Raising a lower bound with T1 and T2 operators, a few at a time: two C–C σ bonds of the molecule CC1(C)C=CO1

The molecule C₅H₈O (SMILES CC1(C)C=CO1, with its heavy atoms numbered from the left). Bond lengths in Å: C1–C2, C2–C3 1.52. We keep 4 electrons in 4 delocalized RHF/6-31G orbitals, named by their main parts, and freeze the other 42. Filled in the mean field: 1 = σ(C1–C2) + σ(C2–C3), 2 = σ(C1–C2) − σ(C2–C3). Empty: 3 = σ*(C1–C2) − σ*(C2–C3), 4 = σ*(C1–C2) + σ*(C2–C3).

Let a_p and b_p remove an up and a down electron from orbital p, and E_pq = a_p†a_q + b_p†b_q. Then H = Σ h_pq E_pq + ½ Σ (pq|rs) (E_pq E_rs − δ_qr E_ps) is defined by these rounded integrals, with h_pq = h_qp and (pq|rs) = (qp|rs) = (rs|pq). Any others are set to zero. That can drop small repulsion integrals, apart from their mean field, which we add to h. With that and the rounding, this H is only a model of the active space. Energies are in millihartree.
h11 = −2371, h22 = −2077, h33 = −1322, h44 = −1245, h13 = 244, h24 = 153
(11|11) = 600, (11|22) = 533, (11|33) = 558, (11|44) = 508, (22|22) = 529, (22|33) = 502, (22|44) = 515, (33|33) = 549, (33|44) = 498, (44|44) = 537
(12|12) = 145, (13|13) = 117, (14|14) = 48, (23|23) = 65, (24|24) = 115, (34|34) = 103
(11|13) = −95, (11|24) = −38, (22|13) = −47, (22|24) = −49, (33|13) = −78, (33|24) = −24, (44|13) = −56, (44|24) = −75
(12|14) = 28, (12|23) = 55, (12|34) = 111, (13|24) = 84, (14|23) = 52, (14|34) = 36, (23|34) = 58

E₀ is the lowest energy of this finite-basis H for 4 electrons with total spin 0. ⟨H⟩ is linear in the moments γ_pq = ⟨E_pq⟩ and Γ(pq|rs) = ⟨E_pq E_rs⟩ − δ_qr γ_ps, the spin-free one- and two-electron reduced density matrices (RDMs). As H is real, we can take the state to be real, with γ_pq = γ_qp and Γ(pq|rs) = Γ(rs|pq) = Γ(qp|sr). Minimizing ⟨H⟩ over all values of the moments that meet a chosen set of necessary conditions is a semidefinite program, and gives a lower bound (the variational 2-RDM method, or bootstrap).

Our operators are the excitations E_pq, the triplet excitations M_pq = √6 b_p†a_q, the singlet pairs S_pq = b_q a_p + b_p a_q, the triplet pairs T_pq = √6 a_q a_p, the hole pairs S† and T†, and c_p = √2 a_p and c†. The square roots only clear fractions. Averaging a state over all directions of its spin leaves γ and Γ unchanged, so we always do so, for trial states too. Then γ and Γ determine the averages of our operators' products, through ⟨a_p†a_q⟩ = γ_pq/2, ⟨a_p†b_r†b_s a_q⟩ = [2Γ(pq|rs) + Γ(ps|rq)]/6 and ⟨a_p†a_r†a_s a_q⟩ = [Γ(pq|rs) − Γ(ps|rq)]/6, and the same with a and b exchanged.

The N-representability conditions that we impose are:
- Sum rules, two for the number of electrons and one for the total spin: Σ γ_pp = 4, Σ_r Γ(pq|rr) = 3γ_pq and Σ_r Γ(pr|rq) = 0.
- The square O†O has ⟨O†O⟩ ≥ 0 for every real combination O of the operators in a chosen basis, so that their moment matrix ⟨A†B⟩ is positive semidefinite. It has a block for each type of operator, and the constant 1 counts as type E. Complete blocks give the P (S, T), Q (S†, T†) and G (E, M) conditions.

For a cubic operator O, the three-body terms cancel in the anticommutator {O†, O} = O†O + OO†, which we take as its square. So ⟨{O†, O}⟩ ≥ 0 is one more condition on the same moments (Erdahl). Cubic operators in the basis get blocks of their own, with entries ⟨{A†, B}⟩. The blocks Ec and Ma hold the products E_pq c_r (spin 1/2) and M_pq a_r (spin 3/2), and if complete they give the T2 condition. Sc and Ta hold S_pq c_r (spin 1/2) and T_pq a_r (spin 3/2), and give T1. Not all are independent, as S_pq c_r + S_qr c_p + S_rp c_q = 0.

This H is small enough to diagonalize, so we do that first. To make a trial state, we take the main kets of the exact lowest state, and optimize and round their amplitudes. This trial state, which we don't normalize, gives an upper bound. In its kets, pq creates the singlet pair a_p†b_q† + a_q†b_p†, and pp creates a_p†b_p†.
ψ = 1000|11 22⟩ − 65|11 44⟩ − 56|22 33⟩ − 38|11 33⟩ + 33|12 34⟩ − 22|22 44⟩ − 10|13 24⟩ + 8|33 44⟩
Its energy is U ≈ −5953.882, and its correlation energy, counted from its first ket, is 29. The orbitals hold 1.99, 1.98, 0.02 and 0.02 electrons, each rounded separately. By the gap we mean U minus the lower bound, and by a gain or loss a rise or fall of the lower bound. We also use E₀ to judge our progress and decide when to stop.

We start with every linear and quadratic operator in the basis. The bound is then −5954.691.

At each step we look for single operators or small groups that would rule out the current minimizer, and shortlist them, mainly by cheap estimates that use ψ. We try each candidate by solving again, and keep the one that raises the bound most per operator. Those that we show or work through are picked afterwards: the winner, and a sample that favours large gains and violations. Choices are made before rounding, and ties or very near ties are broken arbitrarily. Gains, losses and computed bounds follow from the rounded gaps, so a very small gain or loss shows as zero. Moments, matrix entries, weights and other diagnostics are each rounded from unrounded values, so they can disagree in the last digits, or show as zero when small. Numbers are computed in floating point unless they are called proved. Proved bounds are rounded outwards, and the windows between them come from the printed numbers, as do percentages. By the minimizer we mean the optimal moments, taken near their analytic centre if they aren't unique.

The dual solution is a certificate: it writes ⟨H⟩ as the bound plus nonnegative terms, such as weighted squares. A term's slack is its value in ψ, so the slacks add up to the gap and show where the bound, or ψ, falls short. In a tight certificate, an operator's square can therefore have a large weight only if the operator nearly annihilates ψ. A certificate's split into squares isn't unique, so squares that we quote in different places can come from different splits. If a square averages to −v at the minimizer, forcing it up to zero should raise the bound by about kv²/2, where k is its stiffness. A new operator often gains more than that, since it allows other squares too. One extra solve gives the stiffness of every square: 1/k = gᵀ(∇²Φ)⁻¹g, where g is the gradient of that average with respect to the independent moments, and Φ = −μ Σ log det is the interior-point solver's barrier, summed over the blocks and scalar inequalities, at the central path's point with μ = gap/200.

Step 1. The gap is 0.809. We try 22 candidates, and show 11.
Terms with most slack, taking at most one from each block: the square of E12 + 0.92 E34 + 0.28 E43 + 0.24 E21 + … with weight 257 has 0.33; the square of M43 + 0.93 M12 + 0.91 M34 + 0.83 M21 + … with weight 21 has 0.20.
(a) The minimizer has Γ(44|44) = 0.0121 (0.0094 in ψ). For A = M41a4 and B = M42a3,
⟨{A†, A}⟩ = 3γ44 − Γ(11|44) − 2Γ(14|41) − 3Γ(44|44) = 0.0173
⟨{A†, B}⟩ = Γ(12|43) − Γ(13|42) = −0.0315, ⟨{B†, B}⟩ = 3γ44 + Γ(22|33) − 2Γ(22|44) − Γ(23|32) − Γ(24|42) − 2Γ(33|44) − Γ(34|43) = 0.046
So O = A + 0.6B has ⟨{O†, O}⟩ = −0.0039, against 0.00062 in ψ.
Adding M41a4 and M42a3 would give the enlarged matrix the lowest eigenvalue −0.0029, whose eigenvector's square has stiffness 110000, which suggests a gain of 0.46. They gain 0.376, though neither helps alone.
(b) The minimizer has Γ(44|44) = 0.0121 (0.0094 in ψ) and Γ(33|44) = 0.0082 (0.0062 in ψ). For A = M41a4, B = M42a3 and C = M32a4,
⟨{A†, A}⟩ = 3γ44 − Γ(11|44) − 2Γ(14|41) − 3Γ(44|44) = 0.0173
⟨{A†, B}⟩ = Γ(12|43) − Γ(13|42) = −0.0315, ⟨{B†, B}⟩ = 3γ44 + Γ(22|33) − 2Γ(22|44) − Γ(23|32) − Γ(24|42) − 2Γ(33|44) − Γ(34|43) = 0.046
⟨{A†, C}⟩ = −2Γ(12|34) − Γ(14|32) = 0.0135, ⟨{B†, C}⟩ = −3Γ(34|34) = −0.0236, ⟨{C†, C}⟩ = 3γ33 − 2Γ(22|33) + Γ(22|44) − Γ(23|32) − Γ(24|42) − 2Γ(33|44) − Γ(34|43) = 0.010
So O = A + 0.9B + 0.6C has ⟨{O†, O}⟩ = −0.0078, against 0.00051 in ψ.
Adding M32a4, M41a4 and M42a3 would give eigenvalue −0.0035 and stiffness 85000, so we expect 0.52. They gain 0.587, though none of them helps alone.
(c) The minimizer has Γ(33|33) = 0.0100 (0.0091 in ψ) and γ33 = 0.0147 (0.0151 in ψ). For A = M32a3 and B = M31a4,
⟨{A†, A}⟩ = 3γ33 − Γ(22|33) − 2Γ(23|32) − 3Γ(33|33) = 0.0175
⟨{A†, B}⟩ = Γ(12|43) − Γ(13|42) = −0.0315, ⟨{B†, B}⟩ = 3γ33 − 2Γ(11|33) + Γ(11|44) − Γ(13|31) − Γ(14|41) − 2Γ(33|44) − Γ(34|43) = 0.046
So O = A + 0.6B has ⟨{O†, O}⟩ = −0.0037, against 0.00062 in ψ.
Adding M31a4 and M32a3 would give eigenvalue −0.0028 and stiffness 120000, so we expect 0.47. They gain 0.379, though neither helps alone.
Gains from other candidates: M11a4 and M12a3 → 0.419; M21a4 and M22a3 → 0.414; M31a4, M32a3 and M41a3 → 0.575; S11c4 and S12c3 → 0.126; S12c4 and S22c3 → 0.114; S13c4, S33c2 and S34c1 → 0.383; S22c3 and S24c1 → 0.151; S33c1, S34c2 and S44c1 → 0.271.
We keep M11a4 and M12a3. Since M12a3 puts an electron into the nearly full orbital 1, and its adjoint puts an electron into the nearly full orbital 2, both nearly annihilate ψ, and its square averages to only 0.043 there. The new certificate has M12a3 in the square of M11a4 + 0.74 M12a3, with weight 171.

Step 2. The gap is 0.390. We try 23 candidates, and show 9.
Terms with most slack: the square of E12 + 0.9 E34 + 0.27 E43 − 0.22 E14 + … with weight 89 has 0.13; the square of M23 + 0.81 M14 − 0.25 M12 − 0.22 M43 + … with weight 43 has 0.032.
(a) The minimizer has γ44 = 0.0168 (0.0154 in ψ) and Γ(14|41) = −0.0144 (−0.0133 in ψ; coefficient 48 in ⟨H⟩). For A = S24c1 and B = S12c4,
⟨{A†, A}⟩ = 4 − 2γ11 − 2γ22 − 2γ44 + Γ(11|22) + Γ(11|44) + 2Γ(22|44) + 2Γ(24|42) = 0.0106
⟨{A†, B}⟩ = −2 + γ11 + γ22 + γ44 − Γ(11|22) − Γ(12|21) + Γ(14|41) − Γ(22|44) − Γ(24|42) = −0.0167, ⟨{B†, B}⟩ = 4 − 2γ11 − 2γ22 − 2γ44 + 2Γ(11|22) + Γ(11|44) + 2Γ(12|21) + Γ(22|44) = 0.0240
So O = A + 0.7B has ⟨{O†, O}⟩ = −0.0010, against less than 0.00001 in ψ.
Adding S12c4 and S24c1 would give eigenvalue −0.00075 and stiffness 140000, so we expect 0.039. They gain 0.024, though neither helps alone.
(b) The minimizer has γ44 = 0.0168 (0.0154 in ψ) and Γ(11|33) = 0.0091 (0.0117 in ψ). For A = S34c1 and B = S33c2,
⟨{A†, A}⟩ = 4 − 2γ11 − 2γ33 − 2γ44 + Γ(11|33) + Γ(11|44) + 2Γ(33|44) + 2Γ(34|43) = 0.0229
⟨{A†, B}⟩ = 2Γ(12|43) = −0.0382, ⟨{B†, B}⟩ = 8 − 4γ22 − 8γ33 + 4Γ(22|33) + 4Γ(33|33) = 0.0585
So O = A + 0.6B has ⟨{O†, O}⟩ = −0.0019, against 0.00016 in ψ.
Adding S33c2 and S34c1 would give eigenvalue −0.0014 and stiffness 50000, so we expect 0.049. They gain 0.045, though neither helps alone.
(c) The minimizer has Γ(11|33) = 0.0091 (0.0117 in ψ). For A = M21a3 and B = M12a3,
⟨{A†, A}⟩ = 3γ22 − 2Γ(11|22) + Γ(11|33) − Γ(12|21) − Γ(13|31) − 2Γ(22|33) − Γ(23|32) = 0.0047
⟨{A†, B}⟩ = −3Γ(12|12) = −0.0188, ⟨{B†, B}⟩ = 3γ11 − 2Γ(11|22) − 2Γ(11|33) − Γ(12|21) − Γ(13|31) + Γ(22|33) − Γ(23|32) = 0.043
So O = A + 0.4B has ⟨{O†, O}⟩ = −0.0035, against 0.0015 in ψ.
Adding M21a3 would give eigenvalue −0.0037 and stiffness 8000, so we expect 0.055. It gains 0.094.
Gains from other candidates: M11a2 → 0.010; M22a4 → 0.006; M31a3, M32a4 and M42a3 → 0.087; M31a4 → 0.024; S11c3 and S14c2 → 0.026; S11c4 and S22c4 → 0.048.
We keep M21a3. Since M21a3 takes an electron from the nearly empty orbital 3, and its adjoint puts an electron into the nearly full orbital 1, both nearly annihilate ψ, and its square averages to only 0.011 there. The new certificate has M21a3 in the square of M11a4 + 0.77 M12a3 + 0.17 M21a3, with weight 140.

Step 3. The gap is 0.296. We try 22 candidates, and show 9.
Slack in each block or other part of the certificate, leaving out any that rounds to zero: E 0.169, M 0.026, S 0.022, S† 0.010, T 0.012, T† 0.012, Ma 0.045.
(a) The minimizer has Γ(11|33) = 0.0104 (0.0117 in ψ). For A = M21a3, B = M12a3 and C = M31a2,
⟨{A†, A}⟩ = 3γ22 − 2Γ(11|22) + Γ(11|33) − Γ(12|21) − Γ(13|31) − 2Γ(22|33) − Γ(23|32) = 0.0072
⟨{A†, B}⟩ = −3Γ(12|12) = −0.0182, ⟨{B†, B}⟩ = 3γ11 − 2Γ(11|22) − 2Γ(11|33) − Γ(12|21) − Γ(13|31) + Γ(22|33) − Γ(23|32) = 0.046
⟨{A†, C}⟩ = −3Γ(23|23) = 0.205, ⟨{B†, C}⟩ = 3Γ(13|13) = −0.33, ⟨{C†, C}⟩ = 3γ33 + Γ(11|22) − 2Γ(11|33) − Γ(12|21) − Γ(13|31) − 2Γ(22|33) − Γ(23|32) = 5.91
So O = A + 0.2B − 0.02C has ⟨{O†, O}⟩ = −0.0014, against 0.00073 in ψ.
Adding M31a2 would give eigenvalue −0.0015 and stiffness 36000, so we expect 0.041. It gains 0.087.
(b) For A = M21a3 and B = M22a4,
⟨{A†, A}⟩ = 3γ22 − 2Γ(11|22) + Γ(11|33) − Γ(12|21) − Γ(13|31) − 2Γ(22|33) − Γ(23|32) = 0.00725
⟨{A†, B}⟩ = Γ(12|34) − Γ(14|32) = −0.01033, ⟨{B†, B}⟩ = 3γ22 − 3Γ(22|22) − Γ(22|44) − 2Γ(24|42) = 0.01404
So O = A + 0.7B has ⟨{O†, O}⟩ = −0.00033, against 0.0013 in ψ.
Adding M22a4 would give eigenvalue −0.00032 and stiffness 94000, so we expect 0.005. It gains 0.005.
(c) The minimizer has Γ(11|33) = 0.0104 (0.0117 in ψ) and Γ(33|33) = 0.0085 (0.0091 in ψ). For A = S33c1 and B = S44c1,
⟨{A†, A}⟩ = 8 − 4γ11 − 8γ33 + 4Γ(11|33) + 4Γ(33|33) = 0.0099
⟨{A†, B}⟩ = 4Γ(34|34) = 0.0271, ⟨{B†, B}⟩ = 8 − 4γ11 − 8γ44 + 4Γ(11|44) + 4Γ(44|44) = 0.062
So O = A − 0.4B has ⟨{O†, O}⟩ = −0.0019, against 0.0011 in ψ.
Adding S33c1 and S44c1 would give eigenvalue −0.0017 and stiffness 7200, so we expect 0.010. They gain 0.017, though neither helps alone.
Gains from other candidates: M11a3 and M43a4 → 0.014; M13a4 → 0.024; M33a4 → 0.005; M41a3 → 0.007; S11c4, S22c4 and S33c4 → 0.021; S12c4 and S14c2 → 0.014.
We keep M31a2. The new certificate has M31a2 in the square of M11a4 + 0.82 M12a3 + 0.57 M21a3 − 0.017 M31a2, with weight 105.

Step 4. The gap is 0.209. We try 22 candidates, and show 8.
Slack by part: E 0.152, M 0.007, S 0.015, S† 0.006, T 0.011, T† 0.011, Ma 0.007.
(a) The minimizer has γ13 = 0.013 (0.000 in ψ; coefficient 488 in ⟨H⟩) and Γ(12|23) = −0.013 (0.000 in ψ; coefficient 110 in ⟨H⟩). For A = M11a4, B = M12a3, C = M21a3 and D = M32a3,
⟨{A†, A}⟩ = 3γ11 − 3Γ(11|11) − Γ(11|44) − 2Γ(14|41) = 0.02243
⟨{A†, B}⟩ = Γ(12|43) − Γ(13|42) = −0.03186, ⟨{B†, B}⟩ = 3γ11 − 2Γ(11|22) − 2Γ(11|33) − Γ(12|21) − Γ(13|31) + Γ(22|33) − Γ(23|32) = 0.04549
⟨{A†, C}⟩ = −2Γ(12|34) − Γ(14|32) = 0.01394, ⟨{B†, C}⟩ = −3Γ(12|12) = −0.01936, ⟨{C†, C}⟩ = 3γ22 − 2Γ(11|22) + Γ(11|33) − Γ(12|21) − Γ(13|31) − 2Γ(22|33) − Γ(23|32) = 0.0095
⟨{A†, D}⟩ = 0, ⟨{B†, D}⟩ = 3γ13 − Γ(12|23) − 2Γ(13|22) − 3Γ(13|33) = 0.0035, ⟨{C†, D}⟩ = −3Γ(12|32) = −0.0019, ⟨{D†, D}⟩ = 3γ33 − Γ(22|33) − 2Γ(23|32) − 3Γ(33|33) = 0.023
So O = A + 0.6B − 0.3C − 0.1D has ⟨{O†, O}⟩ = −0.00027, against 0.00028 in ψ.
Adding M32a3 would give eigenvalue −0.00021 and stiffness 690000, so we expect 0.015. It gains 0.023.
(b) The minimizer has Γ(24|44) = 0.0013 (0.0000 in ψ; coefficient −150 in ⟨H⟩) and Γ(44|44) = 0.0098 (0.0094 in ψ). For A = M43a4, B = M41a4 and C = M42a3,
⟨{A†, A}⟩ = 3γ44 − Γ(33|44) − 2Γ(34|43) − 3Γ(44|44) = 0.0006
⟨{A†, B}⟩ = −Γ(13|44) − 2Γ(14|43) = −0.0004, ⟨{B†, B}⟩ = 3γ44 − Γ(11|44) − 2Γ(14|41) − 3Γ(44|44) = 0.0225
⟨{A†, C}⟩ = Γ(23|34) − Γ(24|33) + 3Γ(24|44) = 0.0040, ⟨{B†, C}⟩ = Γ(12|43) − Γ(13|42) = −0.0319, ⟨{C†, C}⟩ = 3γ44 + Γ(22|33) − 2Γ(22|44) − Γ(23|32) − Γ(24|42) − 2Γ(33|44) − Γ(34|43) = 0.045
So O = A − 0.9B − 0.7C has ⟨{O†, O}⟩ = −0.0042, against 0.0015 in ψ.
Adding M41a4, M42a3 and M43a4 would give eigenvalue −0.0017 and stiffness 17000, so we expect 0.025. They gain 0.023, though none of them helps alone.
Gains from other candidates: M22a4 → 0.050; M31a4 → 0.021; M31a4 and M32a3 → 0.044; M33a4 → 0.050; M41a3 → 0.022; S23c4 and S44c1 → 0.025.
We keep M22a4.

Step 5. The gap is 0.159. We try 22 candidates, and show 10.
Terms with most slack: the square of E23 + 0.88 E14 + 0.35 E12 + 0.34 E34 + … with weight 198 has 0.064.
(a) The minimizer has Γ(12|41) = 0.012 (0.000 in ψ; coefficient 56 in ⟨H⟩). For A = M11a4, B = M12a3 and C = M42a4,
⟨{A†, A}⟩ = 3γ11 − 3Γ(11|11) − Γ(11|44) − 2Γ(14|41) = 0.02179
⟨{A†, B}⟩ = Γ(12|43) − Γ(13|42) = −0.03104, ⟨{B†, B}⟩ = 3γ11 − 2Γ(11|22) − 2Γ(11|33) − Γ(12|21) − Γ(13|31) + Γ(22|33) − Γ(23|32) = 0.04447
⟨{A†, C}⟩ = −Γ(11|24) − 2Γ(12|41) = −0.0019, ⟨{B†, C}⟩ = −Γ(13|44) − 2Γ(14|43) = −0.0007, ⟨{C†, C}⟩ = 3γ44 − Γ(22|44) − 2Γ(24|42) − 3Γ(44|44) = 0.012
So O = A + 0.7B + 0.2C has ⟨{O†, O}⟩ = −0.00035, against 0.00064 in ψ.
Adding M42a4 would give eigenvalue −0.00035 and stiffness 270000, so we expect 0.017. It gains 0.033.
(b) The minimizer has Γ(12|23) = −0.013 (0.000 in ψ; coefficient 110 in ⟨H⟩). For A = M22a4, B = M32a3, C = M31a4 and D = M12a3,
⟨{A†, A}⟩ = 3γ22 − 3Γ(22|22) − Γ(22|44) − 2Γ(24|42) = 0.0121
⟨{A†, B}⟩ = −2Γ(23|34) − Γ(24|33) = 0.0024, ⟨{B†, B}⟩ = 3γ33 − Γ(22|33) − 2Γ(23|32) − 3Γ(33|33) = 0.0220
⟨{A†, C}⟩ = −2Γ(12|23) − Γ(13|22) = 0.0014, ⟨{B†, C}⟩ = Γ(12|43) − Γ(13|42) = −0.0310, ⟨{C†, C}⟩ = 3γ33 − 2Γ(11|33) + Γ(11|44) − Γ(13|31) − Γ(14|41) − 2Γ(33|44) − Γ(34|43) = 0.0443
⟨{A†, D}⟩ = −2Γ(12|43) − Γ(13|42) = 0.0231, ⟨{B†, D}⟩ = 3γ13 − Γ(12|23) − 2Γ(13|22) − 3Γ(13|33) = 0.0036, ⟨{C†, D}⟩ = 0, ⟨{D†, D}⟩ = 3γ11 − 2Γ(11|22) − 2Γ(11|33) − Γ(12|21) − Γ(13|31) + Γ(22|33) − Γ(23|32) = 0.044
So O = A − B − 0.7C − 0.4D has ⟨{O†, O}⟩ = −0.0029, against 0.0011 in ψ.
Adding M31a4 and M32a3 would give eigenvalue −0.0012 and stiffness 28000, so we expect 0.020. They gain 0.062, and separately they gain 0.028 and 0.031.
Gains from other candidates: M11a2 and M42a4 → 0.055; M13a4 → 0.032; M31a4 → 0.028; M31a4, M32a3 and M33a4 → 0.062; M31a4 and M42a4 → 0.054; M32a3 → 0.031; M41a3 → 0.025; S13c4, S23c1 and S33c2 → 0.039.
We keep M42a4.

Step 6. The gap is 0.126. We try 22 candidates, and show 9.
(a) The minimizer has Γ(14|41) = −0.0137 (−0.0133 in ψ; coefficient 48 in ⟨H⟩) and γ44 = 0.01562 (0.01538 in ψ). For A = S14c2 and B = S22c3,
⟨{A†, A}⟩ = 4 − 2γ11 − 2γ22 − 2γ44 + Γ(11|22) + 2Γ(11|44) + 2Γ(14|41) + Γ(22|44) = 0.00144
⟨{A†, B}⟩ = −2Γ(12|43) − 2Γ(13|42) = 0.0103, ⟨{B†, B}⟩ = 8 − 8γ22 − 4γ33 + 4Γ(22|22) + 4Γ(22|33) = 0.060
So O = A − 0.2B has ⟨{O†, O}⟩ = −0.00028, against 0.000018 in ψ.
Adding S14c2 and S22c3 would give eigenvalue −0.00033 and stiffness 190000, so we expect 0.010. They gain 0.016, though neither helps alone.
(b) The minimizer has Γ(14|41) = −0.0137 (−0.0133 in ψ; coefficient 48 in ⟨H⟩). For A = M11a2 and B = M42a4,
⟨{A†, A}⟩ = 3γ11 − 3Γ(11|11) − Γ(11|22) − 2Γ(12|21) = 0.00125
⟨{A†, B}⟩ = Γ(11|44) + 2Γ(14|41) = −0.00441, ⟨{B†, B}⟩ = 3γ44 − Γ(22|44) − 2Γ(24|42) − 3Γ(44|44) = 0.0122
So O = A + 0.4B has ⟨{O†, O}⟩ = −0.00033, against 0.00012 in ψ.
Adding M11a2 would give eigenvalue −0.00066 and stiffness 19000, so we expect 0.004. It gains 0.022.
Gains from other candidates: M11a3 and M22a3 → 0.017; M11a3 and M43a4 → 0.017; M13a4 → 0.006; M31a4 → 0.021; S13c4 and S34c1 → 0.013; S14c2 and S24c1 → 0.017; S14c3 and S33c2 → 0.014.
We keep M11a2.

Step 7. The gap is 0.104. We try 22 candidates, and show 8.
Terms with most slack: the square of E24 + 0.64 E13 + 0.1 E42 + 0.09 E31 + … with weight 326 has 0.032; the square of M14 + 0.77 M23 − 0.12 M43 − 0.12 M34 + … with weight 58 has 0.013.
(a) The minimizer has Γ(12|23) = −0.0029 (0.0000 in ψ; coefficient 110 in ⟨H⟩) and γ13 = 0.0028 (0.0000 in ψ; coefficient 488 in ⟨H⟩). For A = S23c4, B = S14c2 and C = S44c1,
⟨{A†, A}⟩ = 4 − 2γ22 − 2γ33 − 2γ44 + 2Γ(22|33) + Γ(22|44) + 2Γ(23|32) + Γ(33|44) = 0.00188
⟨{A†, B}⟩ = γ13 − Γ(12|23) − Γ(13|22) − Γ(13|44) − Γ(14|43) = 0.00056, ⟨{B†, B}⟩ = 4 − 2γ11 − 2γ22 − 2γ44 + Γ(11|22) + 2Γ(11|44) + 2Γ(14|41) + Γ(22|44) = 0.0019
⟨{A†, C}⟩ = −2Γ(12|43) − 2Γ(13|42) = 0.01060, ⟨{B†, C}⟩ = 2γ24 + 2Γ(12|41) − 2Γ(24|44) = −0.0003, ⟨{C†, C}⟩ = 8 − 4γ11 − 8γ44 + 4Γ(11|44) + 4Γ(44|44) = 0.0595
So O = A − 0.3B − 0.2C has ⟨{O†, O}⟩ = −0.00018, against 0.00021 in ψ.
Adding S14c2, S23c4 and S44c1 would give eigenvalue −0.00018 and stiffness 320000, so we expect 0.005. They gain 0.010, though none of them helps alone.
(b) The minimizer has γ24 = −0.0028 (0.0000 in ψ; coefficient 306 in ⟨H⟩) and Γ(12|23) = −0.0029 (0.0000 in ψ; coefficient 110 in ⟨H⟩). For A = M22a4, B = M42a4, C = M12a3 and D = M31a4,
⟨{A†, A}⟩ = 3γ22 − 3Γ(22|22) − Γ(22|44) − 2Γ(24|42) = 0.01259
⟨{A†, B}⟩ = 3γ24 − 3Γ(22|24) − 3Γ(24|44) = 0, ⟨{B†, B}⟩ = 3γ44 − Γ(22|44) − 2Γ(24|42) − 3Γ(44|44) = 0.01261
⟨{A†, C}⟩ = −2Γ(12|43) − Γ(13|42) = 0.02360, ⟨{B†, C}⟩ = −Γ(13|44) − 2Γ(14|43) = 0.00019, ⟨{C†, C}⟩ = 3γ11 − 2Γ(11|22) − 2Γ(11|33) − Γ(12|21) − Γ(13|31) + Γ(22|33) − Γ(23|32) = 0.0445
⟨{A†, D}⟩ = −2Γ(12|23) − Γ(13|22) = 0.00065, ⟨{B†, D}⟩ = −2Γ(12|43) − Γ(13|42) = 0.02360, ⟨{C†, D}⟩ = 0, ⟨{D†, D}⟩ = 3γ33 − 2Γ(11|33) + Γ(11|44) − Γ(13|31) − Γ(14|41) − 2Γ(33|44) − Γ(34|43) = 0.0445
So O = A + B − 0.5C − 0.5D has ⟨{O†, O}⟩ = −0.00059, against 0.00030 in ψ.
Adding M31a4 would give eigenvalue −0.00034 and stiffness 270000, so we expect 0.016. It gains 0.027.
Gains from other candidates: M11a3 and M43a4 → 0.002; M41a3 → 0.005; S12c4 and S14c2 → 0.002; S12c4 and S24c1 → 0.002; S14c2 and S24c1 → 0.002; S23c4 and S24c3 → 0.002.
We keep M31a4. The new certificate has M31a4 in the square of M22a4 + 0.52 M21a3 − 0.38 M11a2 − 0.16 M31a4 + …, with weight 172, and its cross terms with M31a4 supply 88 of the coefficient 116 of Γ(23|43) in ⟨H⟩.

Step 8. The gap is 0.077. We try 21 candidates, and show 9.
(a) The minimizer has Γ(14|41) = −0.01361 (−0.01326 in ψ; coefficient 48 in ⟨H⟩) and γ44 = 0.01559 (0.01538 in ψ). For A = S14c2 and B = S12c4,
⟨{A†, A}⟩ = 4 − 2γ11 − 2γ22 − 2γ44 + Γ(11|22) + 2Γ(11|44) + 2Γ(14|41) + Γ(22|44) = 0.001933
⟨{A†, B}⟩ = −2 + γ11 + γ22 + γ44 − Γ(11|22) − Γ(11|44) − Γ(12|21) − Γ(14|41) + Γ(24|42) = −0.00678, ⟨{B†, B}⟩ = 4 − 2γ11 − 2γ22 − 2γ44 + 2Γ(11|22) + Γ(11|44) + 2Γ(12|21) + Γ(22|44) = 0.0230
So O = A + 0.3B has ⟨{O†, O}⟩ = −0.000065, against 0.0000002 in ψ.
Adding S12c4 and S14c2 would give eigenvalue −0.000059 and stiffness 1200000, so we expect 0.002. They gain 0.004, though neither helps alone.
(b) The minimizer has γ13 = 0.0020 (0.0000 in ψ; coefficient 488 in ⟨H⟩) and Γ(14|34) = −0.00032 (0.00000 in ψ; coefficient 72 in ⟨H⟩). For A = M11a4, B = M41a3, C = M12a3 and D = M31a4,
⟨{A†, A}⟩ = 3γ11 − 3Γ(11|11) − Γ(11|44) − 2Γ(14|41) = 0.02242
⟨{A†, B}⟩ = −3Γ(14|34) = 0.00095, ⟨{B†, B}⟩ = 3γ44 + Γ(11|33) − 2Γ(11|44) − Γ(13|31) − Γ(14|41) − 2Γ(33|44) − Γ(34|43) = 0.01118
⟨{A†, C}⟩ = Γ(12|43) − Γ(13|42) = −0.03135, ⟨{B†, C}⟩ = −3Γ(12|14) = 0.00031, ⟨{C†, C}⟩ = 3γ11 − 2Γ(11|22) − 2Γ(11|33) − Γ(12|21) − Γ(13|31) + Γ(22|33) − Γ(23|32) = 0.0442
⟨{A†, D}⟩ = 3γ13 − 3Γ(11|13) − 2Γ(13|44) − Γ(14|43) = −0.00104, ⟨{B†, D}⟩ = −3Γ(34|34) = −0.02180, ⟨{C†, D}⟩ = 0, ⟨{D†, D}⟩ = 3γ33 − 2Γ(11|33) + Γ(11|44) − Γ(13|31) − Γ(14|41) − 2Γ(33|44) − Γ(34|43) = 0.0442
So O = A − 0.9B + 0.7C − 0.4D has ⟨{O†, O}⟩ = −0.00065, against 0.00056 in ψ.
Adding M41a3 would give eigenvalue −0.00037 and stiffness 110000, so we expect 0.008. It gains 0.015.
Gains from other candidates: M13a4, M33a4 and M41a3 → 0.016; S13c2, S23c1 and S44c2 → 0.001; S14c2, S22c3 and S24c1 → 0.004; S14c2, S24c1 and S44c1 → 0.005; S22c3 and S24c1 → 0.000; S23c4 and S24c3 → 0.003; S24c3 and S44c1 → 0.000.
We keep M41a3. The new certificate has M41a3 in the square of M42a4 − 0.82 M31a4 − 0.47 M41a3 − 0.33 M11a2 + …, with weight 111, and its cross terms with M41a3 supply 35 of the coefficient 104 of Γ(14|32) in ⟨H⟩.

With 9 operators added, the bound is −5953.944 and the gap is 0.062. We stop here, because little is left to gain in this way.

To judge what completing one block would gain, we can add up kv²/2 over the negative eigenvectors that it would have at the last minimizer:
block | lowest eigenvalue | Σ kv²/2 | gain
Ec | −0.00075 | 0.031 | 0.047
Ma | −0.00044 | 0.004 | 0.019
Sc | −0.00048 | 0.004 | 0.019
Ta | 0 | 0 | 0.000
Completing every cubic block would leave a gap of 0.015.

To see which of the first 7 choices still matter, we take each out of the final basis in turn:
operators | gain when added | loss if removed now
M11a4, M12a3 | 0.419 | 0.085
M21a3 | 0.094 | 0.091
M31a2 | 0.087 | 0.086
M22a4 | 0.050 | 0.070
M42a4 | 0.033 | 0.005
M11a2 | 0.022 | 0.036
M31a4 | 0.027 | 0.037

A cheaper search takes the candidate with the highest score per operator at each step, without trying the others. Let −v be the lowest eigenvalue that the candidate's block would have at the minimizer, and s the average in ψ of that eigenvector's square. To offset the factors √6, we divide the violations in blocks Ma and Ta by 1.5 before comparing them. From the same start, each score picks up to 9 operators, and stops sooner if it finds no candidate that fits. These are its picks, and the gap after each:
By the violation v: S24c3, S34c2 and S44c1 → 0.426; S33c1 → 0.205; S22c1 → 0.161; S24c1 → 0.119; S11c3 → 0.112; S22c3 → 0.080; S44c3 → 0.064.
By the relative violation v/(v + s): M11a3 and M22a3 → 0.804; M21a4 → 0.375; M12a4 → 0.281; M41a2 → 0.176; M31a3 → 0.120; M21a2 → 0.115; M42a3 → 0.107; M32a4 → 0.061.
By their product v²/(v + s): S33c2, S34c1 and S44c2 → 0.524; S13c4 → 0.210; S13c2 and S22c4 → 0.168; S11c2 → 0.125; S23c1 → 0.093; S33c4 → 0.077.
By the estimate kv²/2, capped at gap × v/(v + s): M21a4 and M22a3 → 0.395; M41a2 → 0.301; M12a4 → 0.231; M11a3 → 0.176; M31a3 → 0.120; S13c2 and S23c1 → 0.096; M32a4 → 0.088.
The search above left 0.062 after 9 operators.

The sum-of-squares certificate for the conditions that we chose, rounded to rational numbers and verified in exact arithmetic, proves E₀ ≥ −5953.945. These are some of its main squares:
weight | operator | slack
339 | E24 + 0.43 E13 + 0.09 E42 + 0.08 E31 + … | 0.031
95 | S44 + 0.94 S33 − 0.14 S24 + 0.1 S22 + … | 0.005
271 | M22a4 + 0.71 M11a4 − 0.47 M11a2 + 0.14 M21a3 + … | 0.005
193 | M21a3 − 0.51 M11a4 + 0.14 M42a4 − 0.13 M31a4 + … | 0.001
110 | M42a4 − 0.79 M31a4 − 0.45 M41a3 + 0.26 M11a4 + … | 0.001
50 | M11a4 − 0.82 M11a2 + 0.68 M12a3 − 0.16 M31a4 + … | 0.002
To see why E24 and E42 go together, note that E24|11 44⟩ = E42|11 22⟩. These kets have amplitudes −65 and 1000 in ψ, so they cancel in E24 + 0.065 E42. Its square averages to 0.0056 in ψ, against 0.014 for E24 alone.
Note that S44|11 44⟩ = S22|11 22⟩. These kets have amplitudes −65 and 1000 in ψ, so they cancel in S44 + 0.065 S22. Its square averages to 0.0020 in ψ, against 0.019 for S44 alone.

With the trial state, we have proved −5953.945 ≤ E₀ ≤ −5953.882, a window of 0.063, or 0.22% of ψ's correlation energy. Our earlier diagonalization gave E₀ ≈ −5953.897, so the lower bound is off by 0.048 and the upper by 0.015.